Raising a lower bound with dressed operators: one Mn–N σ and one π bond and one empty orbital of MnN(CN)₃⁻

MnN(CN)₃⁻, tetrahedral at the metal. Bond lengths in Å: Mn–N2 1.60. We keep 4 electrons in 5 localized RHF/6-31G orbitals, and freeze the other 68. Filled in the mean field: 1 = σ(Mn–N2), 2 = π(Mn–N2). Empty: 3 = pz(N2), 4 = π*(Mn–N2), 5 = σ*(Mn–N2).

Let a_p and b_p remove an up and a down electron from orbital p, and E_pq = a_p†a_q + b_p†b_q. Then H = Σ h_pq E_pq + ½ Σ (pq|rs) (E_pq E_rs − δ_qr E_ps) is defined by these rounded integrals, with h_pq = h_qp and (pq|rs) = (qp|rs) = (rs|pq). Any others are set to zero. That can drop small repulsion integrals, apart from their mean field, which we add to h. With that and the rounding, this H is only a model of the active space. Energies are in millihartree.
h11 = −2471, h22 = −2009, h33 = −2044, h44 = −1350, h55 = −1186, h12 = −6, h14 = −4, h15 = 276, h24 = 161, h25 = −6, h45 = 19
(11|11) = 729, (11|22) = 562, (11|33) = 593, (11|44) = 473, (11|55) = 479, (22|22) = 575, (22|33) = 562, (22|44) = 390, (22|55) = 374, (33|33) = 677, (33|44) = 385, (33|55) = 389, (44|44) = 701, (44|55) = 554, (55|55) = 515
(12|12) = 49, (13|13) = 41, (14|14) = 9, (15|15) = 114, (23|23) = 27, (24|24) = 83, (25|25) = 11, (34|34) = 7, (35|35) = 13, (45|45) = 18
(11|15) = −99, (11|24) = −40, (11|45) = −7, (22|12) = 6, (22|14) = 2, (22|15) = −96, (22|24) = −86, (22|25) = 3, (22|45) = −5, (33|12) = 3, (33|14) = 3, (33|15) = −115, (33|24) = −89, (33|25) = 3, (33|45) = −5, (44|12) = −2, (44|14) = −3, (44|15) = 98, (44|24) = 108, (44|25) = −6, (55|12) = −4, (55|14) = −3, (55|15) = 58, (55|24) = 59, (55|25) = −4, (55|45) = −2
(12|14) = −6, (12|15) = −3, (12|25) = −14, (12|45) = 12, (13|35) = −19, (14|15) = −4, (14|24) = −2, (14|25) = 8, (14|45) = 6, (15|24) = 79, (15|25) = −4, (15|45) = 2, (23|34) = −10, (24|25) = −4, (24|45) = 2

E₀ is the lowest energy of this finite-basis H for 4 electrons with total spin 0. ⟨H⟩ is linear in the moments γ_pq = ⟨E_pq⟩ and Γ(pq|rs) = ⟨E_pq E_rs⟩ − δ_qr γ_ps, the spin-free one- and two-electron reduced density matrices (RDMs). As H is real, we can take the state to be real, with γ_pq = γ_qp and Γ(pq|rs) = Γ(rs|pq) = Γ(qp|sr). Minimizing ⟨H⟩ over all values of the moments that meet a chosen set of necessary conditions is a semidefinite program, and gives a lower bound (the variational 2-RDM method, or bootstrap).

Our operators are the excitations E_pq, the triplet excitations M_pq = √6 b_p†a_q, the singlet pairs S_pq = b_q a_p + b_p a_q, the triplet pairs T_pq = √6 a_q a_p, the hole pairs S† and T†, and c_p = √2 a_p and c†. The square roots only clear fractions. Averaging a state over all directions of its spin leaves γ and Γ unchanged, so we always do so, for trial states too. Then γ and Γ determine the averages of our operators' products. Normal ordering gives
⟨S_pq†S_rs⟩ = Γ(pr|qs) + Γ(ps|qr)
⟨T_pq†T_rs⟩ = Γ(pr|qs) − Γ(ps|qr)

The N-representability conditions that we impose are:
- Sum rules, two for the number of electrons and one for the total spin: Σ γ_pp = 4, Σ_r Γ(pq|rr) = 3γ_pq and Σ_r Γ(pr|rq) = 0.
- Box bounds: 0 ≤ γ_pp ≤ 2, 0 ≤ Γ(pp|qq) ≤ 4, and any other γ is within ±1 and Γ within ±2.
- ⟨A†A⟩ ≥ 0 for each single operator A above.
- The square O†O has ⟨O†O⟩ ≥ 0 for every real combination O of the operators in a chosen basis, so that their moment matrix ⟨A†B⟩ is positive semidefinite. It has a block for each type of operator, and the constant 1 counts as type E. Complete blocks give the P (S, T), Q (S†, T†) and G (E, M) conditions.

This H is small enough to diagonalize, so we do that first. To make a trial state, we take the main kets of the exact lowest state, and optimize and round their amplitudes. This trial state, which we don't normalize, gives an upper bound. In its kets, pq creates the singlet pair a_p†b_q† + a_q†b_p†, and pp creates a_p†b_p†.
ψ = 500|11 22⟩ − 59|11 33⟩ − 45|11 44⟩ + 34|11 24⟩ − 31|22 55⟩ − 28|15 24⟩ − 21|22 33⟩ + 11|15 44⟩ + 8|24 55⟩ − 5|24 33⟩ + 5|33 55⟩ + 4|15 22⟩ − 4|15 33⟩ + 3|12 45⟩ + 3|33 44⟩ + 2|11 45⟩
Its energy is U ≈ −5543.007, and its correlation energy, counted from its first ket, is 37. The orbitals hold 1.97, 1.93, 0.03, 0.04 and 0.02 electrons, each rounded separately. By the gap we mean U minus the lower bound, and by a gain or loss a rise or fall of the lower bound. We also solve with complete blocks beforehand, and use that bound and E₀ to judge our progress and decide when to stop.

We start with these operators in the basis:
Complete blocks: E, M, S†, T†
The bound is then −5553.55.

The solver's cost grows with the size of the moment matrix, so here we add dressed operators: fixed combinations of up to 8 terms, each of which takes only one row. To find candidates, we take the matrix that each block would have if it were complete, as 1 − θ times its value at the minimizer plus θ times its value in ψ. We search it for small submatrices with a negative eigenvalue, and round the lowest eigenvectors of the most promising. There are three ways to use each: imposing only its own square, adding it to the basis as one operator, so that it can mix with the others in its block, and adding each of its terms separately. Each way includes the one before. At each step we try each candidate as one operator, and keep the one that gains most. Afterwards we compare the three ways for the winner and a random sample of the others. Choices are made before rounding, and ties or very near ties are broken arbitrarily. Gains, losses and computed bounds follow from the rounded gaps, so a very small gain or loss shows as zero. Moments, matrix entries, weights and other diagnostics are each rounded from unrounded values, so they can disagree in the last digits, or show as zero when small. Numbers are computed in floating point unless they are called proved. Proved bounds are rounded outwards, and the windows between them come from the printed numbers, as do percentages. By the minimizer we mean the optimal moments, taken near their analytic centre if they aren't unique.

The dual solution is a certificate: it writes ⟨H⟩ as the bound plus nonnegative terms, such as weighted squares. A term's slack is its value in ψ, so the slacks add up to the gap and show where the bound, or ψ, falls short. In a tight certificate, an operator's square can therefore have a large weight only if the operator nearly annihilates ψ. A certificate's split into squares isn't unique, so squares that we quote in different places can come from different splits. If a square averages to −v at the minimizer, forcing it up to zero should raise the bound by about kv²/2, where k is its stiffness. A new operator often gains more than that, since it allows other squares too. One extra solve gives the stiffness of every square: 1/k = gᵀ(∇²Φ)⁻¹g, where g is the gradient of that average with respect to the independent moments, and Φ = −μ Σ log det is the interior-point solver's barrier, summed over the blocks and scalar inequalities, at the central path's point with μ = gap/200.

Step 1. The gap is 10.54. We try 11 candidates, and show 6.
The off-diagonal moments that lower the minimizer's energy most, relative to ψ, are γ15 = −0.023 (−0.007 in ψ; coefficient 552 in ⟨H⟩, counting every term with this moment), Γ(24|24) = −0.27 (−0.17 in ψ; coefficient 83 in ⟨H⟩) and Γ(22|24) = 0.155 (0.126 in ψ; coefficient −172 in ⟨H⟩).
The minimizer has Γ(44|55) = 0.003 (0.016 in ψ) and Γ(24|55) = 0.003 (−0.010 in ψ; coefficient 118 in ⟨H⟩). For A = T45, B = T25, C = T14 and D = T12,
⟨A†A⟩ = Γ(44|55) − Γ(45|54) = 0.006
⟨A†B⟩ = Γ(24|55) − Γ(25|54) = 0.005, ⟨B†B⟩ = Γ(22|55) − Γ(25|52) = 0.042
⟨A†C⟩ = Γ(14|45) − Γ(15|44) = 0.034, ⟨B†C⟩ = Γ(12|45) − Γ(15|42) = −0.080, ⟨C†C⟩ = Γ(11|44) − Γ(14|41) = 0.20
⟨A†D⟩ = Γ(14|25) − Γ(15|24) = 0.29, ⟨B†D⟩ = Γ(12|25) − Γ(15|22) = 0.01, ⟨C†D⟩ = Γ(11|24) − Γ(12|41) = 0.38, ⟨D†D⟩ = Γ(11|22) − Γ(12|21) = 5.52
So O = A − 0.4B − 0.3C − 0.03D has ⟨O†O⟩ = −0.018, against 0.0060 in ψ.
θ | O | ⟨O†O⟩ | in ψ | k | kv²/2 | gain from its square | as one operator | as separate terms
0 | S33 + S44 + 0.3 S22 + 0.3 S55 | −0.48 | 0.049 | 18 | 2.1 | 3.04 | 3.04 | 4.27
0.7 | S33 + 0.9 S44 + 0.2 S22 | −0.34 | 0.009 | 30 | 1.7 | 2.97 | 2.97 | 3.94
0.7 | S33 + S44 + 0.2 S22 | −0.37 | 0.010 | 25 | 1.7 | 3.04 | 3.04 | 3.94
0 | S44 + 0.1 S22 | −0.073 | 0.0045 | 1900 | 5.1 | 3.11 | 3.11 | 3.12
0 | S44 + 0.7 S24 | −0.065 | 0.010 | 780 | 1.6 | 2.39 | 2.39 | 2.45
0 | T45 − 0.4 T25 − 0.3 T14 − 0.03 T12 | −0.018 | 0.0060 | 1800 | 0.29 | 0.30 | 0.30 | 0.32
We keep S44 + 0.1 S22. To see why S44 and S22 go together, note that S44|11 44⟩ = S22|11 22⟩. These kets have amplitudes −45 and 500 in ψ, so they cancel in S44 + 0.09 S22. Its square averages to 0.0041 in ψ, against 0.035 for S44 alone.

Step 2. The gap is 7.43. We try 10 candidates, and show 5.
Slack in each block or other part of the certificate, leaving out any that rounds to zero: box bounds 0.1, single operators 0.2, E 3.9, M 1.8, S 0.3, S† 1.1.
Off the diagonal, the energy is lowered most by γ15 = −0.014 (−0.007 in ψ; coefficient 552 in ⟨H⟩), Γ(24|44) = −0.034 (−0.017 in ψ; coefficient 216 in ⟨H⟩) and Γ(15|24) = −0.239 (−0.218 in ψ; coefficient 158 in ⟨H⟩).
The minimizer has Γ(34|34) = −0.028 (0.02 in ψ; coefficient 7 in ⟨H⟩), Γ(23|23) = −0.30 (−0.23 in ψ; coefficient 27 in ⟨H⟩), Γ(22|22) = 1.87, Γ(24|24) = −0.19, Γ(33|33) = 0.03 and Γ(44|44) = 0.02. For O = S33 + 0.8 S44 + 0.2 S22,
⟨O†O⟩ = 2Γ(33|33) + 1.28Γ(44|44) + 0.08Γ(22|22) + 3.2Γ(34|34) + 0.8Γ(23|23) + 0.64Γ(24|24) = 0.06 + 0.03 + 0.15 − 0.09 − 0.24 − 0.12 = −0.21, against 0.009 in ψ.
θ | O | ⟨O†O⟩ | in ψ | k | kv²/2 | gain from its square | as one operator | as separate terms
0 | S33 + 0.8 S44 + 0.4 S55 + 0.2 S22 + 0.1 S11 | −0.31 | 0.006 | 41 | 2.0 | 1.77 | 1.84 | 2.19
0 | S33 + 0.8 S44 + 0.2 S22 | −0.21 | 0.009 | 50 | 1.1 | 0.82 | 0.82 | 0.83
0 | S45 + 0.1 S12 | −0.014 | 0.0042 | 5300 | 0.52 | 0.38 | 0.38 | 0.43
0.7 | T45 − 0.3 T14 − 0.2 T25 − 0.04 T12 | −0.024 | 0.0012 | 3400 | 1.0 | 0.79 | 0.79 | 0.93
0 | T45 − 0.06 T12 | −0.017 | 0.0056 | 3500 | 0.51 | 0.42 | 0.42 | 0.44
We keep S33 + 0.8 S44 + 0.4 S55 + 0.2 S22 + 0.1 S11. Note that S33|11 33⟩ = S22|11 22⟩. These kets have amplitudes −59 and 500 in ψ, so they cancel in S33 + 0.12 S22. Its square averages to 0.0081 in ψ, against 0.061 for S33 alone.

Step 3. The gap is 5.59. We try 8 candidates, and show 5.
The minimizer has Γ(44|55) = 0.003 (0.016 in ψ) and Γ(45|54) = 0.003 (−0.006 in ψ; coefficient 18 in ⟨H⟩). For A = T45, B = T14, C = T25 and D = T12,
⟨A†A⟩ = Γ(44|55) − Γ(45|54) = 0
⟨A†B⟩ = Γ(14|45) − Γ(15|44) = 0.036, ⟨B†B⟩ = Γ(11|44) − Γ(14|41) = 0.14
⟨A†C⟩ = Γ(24|55) − Γ(25|54) = 0.000, ⟨B†C⟩ = Γ(12|45) − Γ(15|42) = −0.08, ⟨C†C⟩ = Γ(22|55) − Γ(25|52) = 0.05
⟨A†D⟩ = Γ(14|25) − Γ(15|24) = 0.32, ⟨B†D⟩ = Γ(11|24) − Γ(12|41) = 0.35, ⟨C†D⟩ = Γ(12|25) − Γ(15|22) = 0.00, ⟨D†D⟩ = Γ(11|22) − Γ(12|21) = 5.66
So O = A − 0.3B − 0.3C − 0.04D has ⟨O†O⟩ = −0.027, against 0.0031 in ψ.
θ | O | ⟨O†O⟩ | in ψ | k | kv²/2 | gain from its square | as one operator | as separate terms
0 | S44 + 0.7 S24 − 0.4 S33 | −0.040 | 0.0035 | 730 | 0.58 | 0.60 | 1.05 | 1.05
0.7 | S44 + 0.6 S55 + 0.5 S24 − 0.5 S33 + 0.2 S15 | −0.065 | 0.0012 | 210 | 0.44 | 0.70 | 0.73 | 1.70
0.7 | T45 − 0.2 T14 − 0.04 T12 | −0.020 | 0.0004 | 5500 | 1.1 | 0.74 | 0.74 | 0.75
0 | T45 − 0.3 T14 − 0.3 T25 − 0.04 T12 | −0.027 | 0.0031 | 3200 | 1.2 | 0.95 | 0.95 | 1.05
0 | T45 − 0.06 T12 | −0.018 | 0.0056 | 4400 | 0.71 | 0.54 | 0.54 | 0.56
We keep S44 + 0.7 S24 − 0.4 S33. Since S33 takes an electron from the nearly empty pz(N2), it nearly annihilates ψ, and its square averages to only 0.061 there.

Step 4. The gap is 4.54. We try 9 candidates, and show 5.
Terms with most slack, taking at most one from each block: the square of E15 − 0.79 E33 − 0.73 E22 + 2.07 + … with weight 289 has 1.0; the square of T45 with weight 36 has 0.8; the square of M35 + 0.52 M13 + 0.51 M53 + 0.04 M34 + … with weight 9.0 has 0.7.
Off the diagonal, the energy is lowered most by Γ(15|24) = −0.240 (−0.218 in ψ; coefficient 158 in ⟨H⟩), γ15 = −0.012 (−0.007 in ψ; coefficient 552 in ⟨H⟩), Γ(13|13) = −0.15 (−0.08 in ψ; coefficient 41 in ⟨H⟩) and Γ(22|24) = 0.137 (0.126 in ψ; coefficient −172 in ⟨H⟩).
The minimizer has Γ(44|55) = 0.000 (0.016 in ψ), Γ(45|54) = 0.000 (−0.006 in ψ; coefficient 18 in ⟨H⟩), Γ(11|22) = 3.81, Γ(12|21) = −1.90, Γ(14|25) = 0.07 and Γ(15|24) = −0.24. For O = T45 − 0.05 T12,
⟨O†O⟩ = [Γ(44|55) − Γ(45|54)] + 0.0025[Γ(11|22) − Γ(12|21)] − 0.1[Γ(14|25) − Γ(15|24)] = 0.0000 + 0.0143 − 0.0310 = −0.0167, against 0.0055 in ψ.
θ | O | ⟨O†O⟩ | in ψ | k | kv²/2 | gain from its square | as one operator | as separate terms
0 | S45 + 0.1 S12 | −0.014 | 0.0042 | 5400 | 0.53 | 0.36 | 0.36 | 0.42
0 | S45 + 0.1 S12 + 0.1 S14 | −0.014 | 0.0040 | 5300 | 0.52 | 0.40 | 0.41 | 0.64
0.7 | S45 + 0.2 S14 + 0.06 S12 | −0.015 | 0.0003 | 9000 | 1.0 | 0.57 | 0.58 | 0.64
0 | T45 − 0.05 T12 | −0.017 | 0.0055 | 11000 | 1.6 | 0.90 | 0.90 | 0.90
0.7 | T45 − 0.2 T14 − 0.04 T12 | −0.020 | 0.0004 | 10000 | 2.0 | 1.32 | 1.32 | 1.33
We keep T45 − 0.2 T14 − 0.04 T12. Note that T45|15 24⟩ = −T12|11 22⟩. These kets have amplitudes −28 and 500 in ψ, so they cancel in T45 − 0.056 T12. Its square averages to 0.0054 in ψ, against 0.022 for T45 alone.

Step 5. The gap is 3.22. We try 10 candidates, and show 6.
Slack by part: single operators 0.23, E 1.24, M 1.20, S 0.25, S† 0.26, T 0.04.
Off the diagonal, the energy is lowered most by Γ(15|24) = −0.233 (−0.218 in ψ; coefficient 158 in ⟨H⟩), γ15 = −0.011 (−0.007 in ψ; coefficient 552 in ⟨H⟩) and Γ(22|24) = 0.139 (0.126 in ψ; coefficient −172 in ⟨H⟩).
The minimizer has Γ(44|55) = 0.009 (0.016 in ψ) and Γ(25|54) = 0.001 (0.005 in ψ; coefficient 0 in ⟨H⟩). For A = S45 and B = S25,
⟨A†A⟩ = Γ(44|55) + Γ(45|54) = 0
⟨A†B⟩ = Γ(24|55) + Γ(25|54) = −0.0078, ⟨B†B⟩ = Γ(22|55) + Γ(25|52) = 0.009
So O = A + 0.6B has ⟨O†O⟩ = −0.0061, against 0.0088 in ψ.
θ | O | ⟨O†O⟩ | in ψ | k | kv²/2 | gain from its square | as one operator | as separate terms
0 | S45 + 0.1 S12 | −0.016 | 0.0042 | 5100 | 0.65 | 0.51 | 0.53 | 0.62
0 | S45 + 0.3 S25 + 0.1 S12 − 0.1 S24 | −0.021 | 0.0029 | 5100 | 1.1 | 0.75 | 0.77 | 0.87
0.7 | S45 + 0.2 S25 + 0.1 S14 + 0.07 S12 | −0.019 | 0.0004 | 8700 | 1.6 | 0.84 | 0.86 | 0.91
0 | S45 + 0.6 S25 | −0.0061 | 0.0088 | 6400 | 0.12 | 0.14 | 0.16 | 0.17
0.7 | T24 − 0.7 T14 − 0.7 T25 + 0.7 T45 + 0.6 T15 | −0.030 | 0.0012 | 250 | 0.11 | 0.12 | 0.12 | 0.55
0.7 | T15 + 0.9 T24 − 0.1 T25 | −0.011 | 0.0006 | 2200 | 0.13 | 0.16 | 0.18 | 0.23
We keep S45 + 0.2 S25 + 0.1 S14 + 0.07 S12. Note that S45|15 24⟩ = S12|11 22⟩ and S45|12 45⟩ = −2 S12|11 22⟩. In ψ, |15 24⟩, |12 45⟩ and |11 22⟩ have amplitudes −28, 3 and 500, so they cancel in S45 + 0.068 S12. Its square averages to 0.0020 in ψ, against 0.010 for S45 alone.

Step 6. The gap is 2.363. We try 11 candidates, and show 6.
Terms with most slack: the square of M35 + 0.71 M53 + 0.54 M13 − 0.12 M43 + … with weight 5.2 has 0.5; the square of E15 − 0.69 E33 − 0.65 E22 + 1.89 + … with weight 222 has 0.36; the square of S44 + 0.37 S24 + 0.26 S33 + 0.19 S55 + … with weight 86 has 0.25.
Off the diagonal, the energy is lowered most by Γ(13|13) = −0.12 (−0.08 in ψ; coefficient 41 in ⟨H⟩), Γ(22|24) = 0.134 (0.126 in ψ; coefficient −172 in ⟨H⟩), Γ(15|24) = −0.226 (−0.218 in ψ; coefficient 158 in ⟨H⟩) and Γ(11|24) = 0.244 (0.228 in ψ; coefficient −80 in ⟨H⟩).
The minimizer has Γ(35|35) = 0.018 (0.004 in ψ; coefficient 13 in ⟨H⟩), Γ(55|55) = 0.001 (0.008 in ψ) and Γ(33|33) = 0.033. For O = S55 − 0.4 S33,
⟨O†O⟩ = 2Γ(55|55) + 0.32Γ(33|33) − 1.6Γ(35|35) = 0.0020 + 0.0106 − 0.0288 = −0.0162, against 0.020 in ψ.
θ | O | ⟨O†O⟩ | in ψ | k | kv²/2 | gain from its square | as one operator | as separate terms
0 | S55 − 0.4 S33 | −0.016 | 0.020 | 2000 | 0.26 | 0.184 | 0.296 | 0.433
0.7 | S55 + 0.3 S15 + 0.06 S11 | −0.013 | 0.0001 | 4800 | 0.41 | 0.356 | 0.598 | 0.917
0 | S55 − 0.3 S33 + 0.04 S11 | −0.020 | 0.0090 | 3000 | 0.60 | 0.351 | 0.422 | 0.673
0 | S55 + 0.06 S11 | −0.012 | 0.0032 | 3900 | 0.28 | 0.213 | 0.357 | 0.541
0 | T25 + 0.7 T14 − 0.04 T12 | −0.011 | 0.0020 | 3500 | 0.21 | 0.277 | 0.279 | 0.303
0.7 | T25 + 0.7 T14 − 0.7 T24 − 0.5 T15 − 0.04 T12 | −0.017 | 0.0022 | 410 | 0.059 | 0.077 | 0.079 | 0.447
We keep S55 + 0.3 S15 + 0.06 S11. Note that S55|22 55⟩ = S11|11 22⟩. These kets have amplitudes −31 and 500 in ψ, so they cancel in S55 + 0.062 S11. Its square averages to 0.0033 in ψ, against 0.017 for S55 alone.

Step 7. The gap is 1.765. We try 8 candidates, and show 4.
Terms with most slack: the square of E15 + 0.71 E24 − 0.66 E33 + 1.75 + … with weight 148 has 0.36; the square of S44 + 0.44 S33 + 0.33 S24 + 0.27 S55 + … with weight 67 has 0.26.
Off the diagonal, the energy is lowered most by Γ(13|13) = −0.114 (−0.083 in ψ; coefficient 41 in ⟨H⟩), Γ(22|24) = 0.132 (0.126 in ψ; coefficient −172 in ⟨H⟩), Γ(11|24) = 0.239 (0.228 in ψ; coefficient −80 in ⟨H⟩) and Γ(24|44) = −0.0193 (−0.0167 in ψ; coefficient 216 in ⟨H⟩).
The minimizer has Γ(12|45) = −0.027 (−0.021 in ψ; coefficient 24 in ⟨H⟩) and Γ(22|55) = 0.025 (0.029 in ψ). For A = T25, B = T14 and C = T12,
⟨A†A⟩ = Γ(22|55) − Γ(25|52) = 0.0433
⟨A†B⟩ = Γ(12|45) − Γ(15|42) = −0.0656, ⟨B†B⟩ = Γ(11|44) − Γ(14|41) = 0.105
⟨A†C⟩ = Γ(12|25) − Γ(15|22) = −0.02, ⟨B†C⟩ = Γ(11|24) − Γ(12|41) = 0.36, ⟨C†C⟩ = Γ(11|22) − Γ(12|21) = 5.76
So O = A + 0.7B − 0.04C has ⟨O†O⟩ = −0.0064, against 0.0020 in ψ.
θ | O | ⟨O†O⟩ | in ψ | k | kv²/2 | gain from its square | as one operator | as separate terms
0 | S33 − 0.6 S25 + 0.3 S44 + 0.2 S14 − 0.2 S15 + 0.13 S22 + 0.05 S11 | −0.011 | 0.0034 | 160 | 0.010 | 0.006 | 0.058 | 0.513
0.7 | S33 − 0.5 S25 + 0.4 S14 + 0.4 S44 + 0.3 S45 − 0.2 S15 + 0.15 S22 + 0.05 S11 | −0.011 | 0.0012 | 160 | 0.010 | 0.006 | 0.042 | 0.526
0.7 | S44 + 0.4 S24 + 0.06 S22 | −0.0030 | 0.00007 | 46000 | 0.21 | 0.204 | 0.272 | 0.347
0 | T25 + 0.7 T14 − 0.04 T12 | −0.0064 | 0.0020 | 3500 | 0.072 | 0.131 | 0.186 | 0.224
We keep S44 + 0.4 S24 + 0.06 S22. Since S24 takes an electron from the nearly empty π*(Mn–N2), it nearly annihilates ψ, and its square averages to only 0.045 there.

Step 8. The gap is 1.493. We try 8 candidates, and show 4.
Slack by part: single operators 0.02, E 0.81, M 0.31, S 0.17, S† 0.13, T 0.05.
The minimizer has Γ(12|55) = 0.0039 (0.0005 in ψ; coefficient −8 in ⟨H⟩) and Γ(11|55) = 0.0139 (0.0145 in ψ). For A = T15 and B = T25,
⟨A†A⟩ = Γ(11|55) − Γ(15|51) = 0
⟨A†B⟩ = Γ(12|55) − Γ(15|52) = 0.0067, ⟨B†B⟩ = Γ(22|55) − Γ(25|52) = 0.04
So O = A − 0.1B has ⟨O†O⟩ = −0.00094, against 0.00047 in ψ.
θ | O | ⟨O†O⟩ | in ψ | k | kv²/2 | gain from its square | as one operator | as separate terms
0 | S33 − 0.6 S25 − 0.3 S15 + 0.1 S22 + 0.06 S11 | −0.0066 | 0.0085 | 130 | 0.003 | 0.001 | 0.028 | 0.202
0.7 | S33 − 0.5 S25 + 0.2 S14 − 0.2 S15 − 0.2 S24 + 0.13 S22 + 0.05 S11 | −0.0079 | 0.0019 | 200 | 0.006 | 0.003 | 0.020 | 0.241
0 | T15 + T24 | −0.010 | 0.0005 | 3700 | 0.19 | 0.192 | 0.192 | 0.196
0 | T15 − 0.1 T25 | −0.00094 | 0.00047 | 97000 | 0.043 | 0.041 | 0.041 | 0.070
We keep T15 + T24.

With 8 dressed operators, the bound is −5544.308 and the gap is 1.301. We stop here, because the gap meets our target of 1.329. We did try 10 more candidates, which would have gained up to 0.128, but we leave them out. The operators' squares alone would leave a gap of 1.862, and their separate terms (16 operators) would leave 1.024.
For comparison, a greedy search with up to 8 plain operators picks these, with the gap after each: S22 and S44 → 7.42; S24 → 5.88; S11, S33 and S55 → 4.23; T12 and T45 → 3.30.

Completing every block, which gives all of P, Q and G, would leave a gap of 0.953. Adding the T1 and T2 conditions as well, ⟨O†O + OO†⟩ ≥ 0 for every cubic O, would leave 0.170.

The sum-of-squares certificate for the conditions that we chose, rounded to rational numbers and verified in exact arithmetic, proves E₀ ≥ −5544.308. These are some of its main squares:
weight | operator | slack
328 | E15 − 0.41 E33 − 0.38 E22 + 1.02 + … | 0.23
101 | E24 − 0.63 E22 − 0.63 E33 + 2.05 + … | 0.14
84 | E12 + 0.62 E54 + 0.27 E14 − 0.24 E21 + … | 0.14
73 | S11† + 0.35 S22† − 0.25 S15† + 0.09 S33† + … | 0.13
45 | M11 + 0.9 M55 + 0.4 M22 + 0.28 M44 + … | 0.03
20 | M15 + 0.89 M24 − 0.78 M44 − 0.42 M22 + … | 0.03

With the trial state, we have proved −5544.308 ≤ E₀ ≤ −5543.007, a window of 1.301, or 3.5% of ψ's correlation energy. Our earlier diagonalization gave E₀ ≈ −5543.161, so the lower bound is off by 1.147 and the upper by 0.154.